Boundary terms in a cluster bound for the extended Hubbard model on the Shastry–Sutherland lattice at n = 1

Spin-½ electrons move on an infinite two-dimensional lattice with sites A, B, C and D in each cell. Each cell's bonds, with the far end's cell offset in brackets, are of two types:
  α (sides): A–B, A–C, B–D, C–D, B–A(1,0), D–C(1,0), C–A(0,1), D–B(0,1)
  β (dimers): A–D, B–C(1,−1)
Each site has five bonds.

  H = Σ_bonds [−t T_ij + V q_i q_j] + Σ_sites (U/2) q_i²,

with T_ij = Σ_σ (c†_iσ c_jσ + h.c.) and q_i = n_i − 1. Here t = 1, V = 1 and U = 6. There is n = 1 electron per site, and e is the ground-state energy per site.

Take the cluster A00 B00 C00 D00 B01 C10, with sites numbered 1 to 6 in that order. Sites are named by position, so B10 is site B of cell (1,0). Which equalities between the means of equivalent operators raise its lower bound on e most, once the weights of H's own terms are optimized?

Bounds are rounded outwards (lower ones down, upper ones up). Gaps and percentages come from the printed numbers.

Averaging a ground state over the lattice's symmetries keeps its energy and gives equivalent terms equal means. All sites are equivalent. So if a cluster operator h has the same total coefficient, for each type of term, as one cell of H − μ Σ q_i, then 4e = ⟨h⟩, which is at least the lowest level λ of h over all sectors of particle number and Sᶻ. Each bound has its own best μ, and a cluster's means refer to a mixture of the lowest states of h with the right density. The cluster has the bonds α 12 13 24 34 45 46, β 14 56. Equal weights give
  h = −(4/3)(T_12 + T_13 + T_24 + T_34 + T_45 + T_46) − (T_14 + T_56) + 2(q_1² + q_2² + q_3² + q_4² + q_5² + q_6²) + (4/3)(q_1 q_2 + q_1 q_3 + q_2 q_4 + q_3 q_4 + q_4 q_5 + q_4 q_6) + (q_1 q_4 + q_5 q_6) − μ[(2/3)(q_1 + q_2 + q_3 + q_4 + q_5 + q_6)],
and e ≥ −1.4809 at μ ≈ 0.27. The largest sector has 400 states. Some of the means that should agree are (uncertified)
  q_1² 0.436, q_2² 0.434, q_4² 0.484, q_5² 0.315;
  T_12 1.015, T_24 0.761, T_45 0.794;
  q_1 q_2 −0.218, q_2 q_4 −0.185, q_4 q_5 −0.046;
  T_14 1.001, T_56 1.517;
  q_1 q_4 −0.022, q_5 q_6 −0.170;
  q_1 −0.223, q_2 0.373, q_4 −0.259, q_5 −0.132.
The optimized weights, at μ = 0.65, round to
  h = −1.67(T_12 + T_13)/2 − 4.05(T_24 + T_34)/2 − 2.28(T_45 + T_46)/2 − 1.7 T_14 − 0.3 T_56 + 1.57 q_1² + 2.25(q_2² + q_3²)/2 + 6.96 q_4² + 1.22(q_5² + q_6²)/2 + 0.95(q_1 q_2 + q_1 q_3)/2 + 3.02(q_2 q_4 + q_3 q_4)/2 + 4.03(q_4 q_5 + q_4 q_6)/2 + 1.87 q_1 q_4 + 0.13 q_5 q_6 − 0.88 q_1 − 0.56(q_2 + q_3)/2 − 0.94 q_4 − 0.22(q_5 + q_6)/2.
With 0, 1, 2, … electrons the lowest levels are about 24.60, 6.74, −1.42, −3.10, −4.07, −4.992, −4.994, −4.993, −4.53, −3.95, −2.26, 3.47, 19.40. The proved minimum gives e ≥ −4.9940/4 = −1.2485. A separate certificate, not shown, has less rounded coefficients, and its own minimum over all particle numbers gives −1.2483.

Upper bounds come from trial states. Uncorrelated sites, filled at random so as to minimize just the on-site terms, have energy 0. A Hartree–Fock state (local spins up to 0.37, hardly any net spin) gives e ≤ −0.7169. Separate strips holding 13/15 of the bonds, in matrix-product states of bond dimension 120, give e ≤ −0.7161. A gap is the distance from a lower bound to −0.7169, relative to the energy 0.7169 gained over the uncorrelated sites.

If operators F and G are equivalent in the lattice, a multiple of F − G may be added to h, and the best one forces ⟨F⟩ = ⟨G⟩. Below, operators are averaged over the permutations generated by (2 3)(5 6). We write S_i for the spin at i, X_ij = Σ_σ (c†_iσ c_jσ + h.c.)(n_i,−σ − ½), Y_ij = Σ_σ (c†_iσ c_jσ + h.c.)(n_i,−σ − n_j,−σ)² and S_ij = ½ c†_i σ c_j + h.c. (σ being the Pauli matrices). For the five types of operator whose means disagree most, among simple ones on up to three orbitals, imposing just the most violated relation gives
  Y_14 − Y_56, with mean 0.117: e ≥ −1.2418;
  S_2·S_14 − S_4·S_56, with mean 0.085: e ≥ −1.2380;
  S_1·S_23 − S_4·S_23, with mean 0.074: e ≥ −1.2451;
  S_5·S_6 − S_1·S_4, with mean 0.061: e ≥ −1.2428;
  q_4 T_56 − q_2 T_14, with mean 0.055: e ≥ −1.2416.
Each step below makes such trials and keeps the best, reoptimizing all coefficients. An arrow is a translation, and ~ another symmetry.
step | F | G | their sites | ⟨F⟩, ⟨G⟩ before | both after | lower bound | its rise as a share of the starting gap
1 | S_2·S_14 | S_4·S_56 | B00 A00 D00 ~ D00 B01 C10 | −0.116, −0.201 | −0.148 | −1.2380 | 1.9%
2 | S_5·S_6 | S_1·S_4 | B01 C10 ~ A00 D00 | 0.0003, −0.064 | −0.070 | −1.2311 | 1.3%
3 | S_2·S_13 | S_2·S_34 | B00 A00 C00 ~ B00 C00 D00 | 0.173, 0.133 | 0.149 | −1.2274 | 0.7%
4 | q_4 T_56 | q_2 T_14 | D00 B01 C10 ~ B00 A00 D00 | −0.115, −0.152 | −0.134 | −1.2249 | 0.5%
5 | X_56 | X_41 | B01 C10 ~ D00 A00 | 0.039, −0.007 | 0.002 | −1.2227 | 0.4%
6 | S_5·S_46 | S_4·S_12 | B01 D00 C10 ~ D00 A00 B00 | −0.142, −0.171 | −0.162 | −1.2187 | 0.8%
7 | S_1·S_23 | S_4·S_23 | A00 B00 C00 ~ D00 B00 C00 | −0.146, −0.184 | −0.173 | −1.2177 | 0.2%
8 | S_1·S_2 | S_4·S_5 | A00 B00 ~ D00 B01 | −0.106, −0.129 | −0.126 | −1.2145 | 0.6%
9 | q_2 q_6² | q_5 q_3² | B00 C10 ~ B01 C00 | 0.013, −0.003 | 0.002 | −1.2141 | 0.1%

At step 8 the largest mismatch, 0.024 between X_53 and X_26, would have gained 0.0001, against 0.0032 for the one kept.

Optimizing the weights of H's terms imposes 12 relations and gives −1.2483. Whole families, with P_ij = c†_i↑ c†_i↓ c_j↓ c_j↑ + h.c. and R_kij = c†_k↑ c†_k↓ (c_i↓ c_j↑ + c_j↓ c_i↑) + h.c., add to that:
family | more relations | lower bound | share of that gap closed
+ S_k·S_ij | 5 | −1.2271 | 4.0%
+ q_k S_i·S_j | 5 | −1.2294 | 3.6%
+ q_k T_ij | 5 | −1.2369 | 2.1%
+ X_ij | 7 | −1.2374 | 2.1%
+ q_k² S_i·S_j | 5 | −1.2396 | 1.6%
+ Y_ij | 3 | −1.2413 | 1.3%
+ S_i·S_j | 3 | −1.2423 | 1.1%
+ R_kij | 5 | −1.2426 | 1.1%
+ q_i q_j² | 7 | −1.2439 | 0.8%
+ P_ij | 3 | −1.2452 | 0.6%
+ q_k² T_ij | 5 | −1.2454 | 0.5%
+ q_i² q_j² | 3 | −1.2459 | 0.5%
+ the families on up to two orbitals together | 26 | −1.2251 | 4.4%
+ the families on up to three orbitals together | 58 | −1.2048 | 8.2%
The first eight families' largest mismatches at the optimized weights are S_2·S_14 −0.116 against S_4·S_56 −0.201; q_4 S_2·S_3 −0.012 against q_1 S_2·S_3 −0.043; q_4 T_56 −0.106 against q_2 T_14 −0.161; X_14 0.049 against X_41 0.016; q_4² S_5·S_6 −0.006 against q_2² S_1·S_4 −0.032; Y_14 0.379 against Y_56 0.262; S_5·S_6 0.011 against S_1·S_4 −0.050; R_123 0.177 against R_423 0.134.
The family q_k q_i q_j, with two relations, gains next to nothing alone and has no row. The last row took 6 s from a warm start, and the nine chosen relations reach 79% of its gain over their starting point.

The gap 0.4879 of the best bound splits among the terms of H by the difference of their uncertified means:
term | coefficient per site | mean in the bound | in the best trial state | part of the gap
q_i² | 3 | 0.3252 | 0.2333 | −0.276
T_ij on α bonds | −2 | 0.8150 | 0.6067 | 0.417
q_i q_j on α bonds | 2 | −0.0715 | −0.0476 | 0.048
T_ij on β bonds | −0.5 | 0.7601 | 0.2075 | 0.276
q_i q_j on β bonds | 0.5 | −0.0546 | −0.0090 | 0.023

Result: −1.2048 ≤ e ≤ −0.7169, a gap of 68%. The lower bound comes from adding the families on up to three orbitals together, by a separate certificate that is not shown.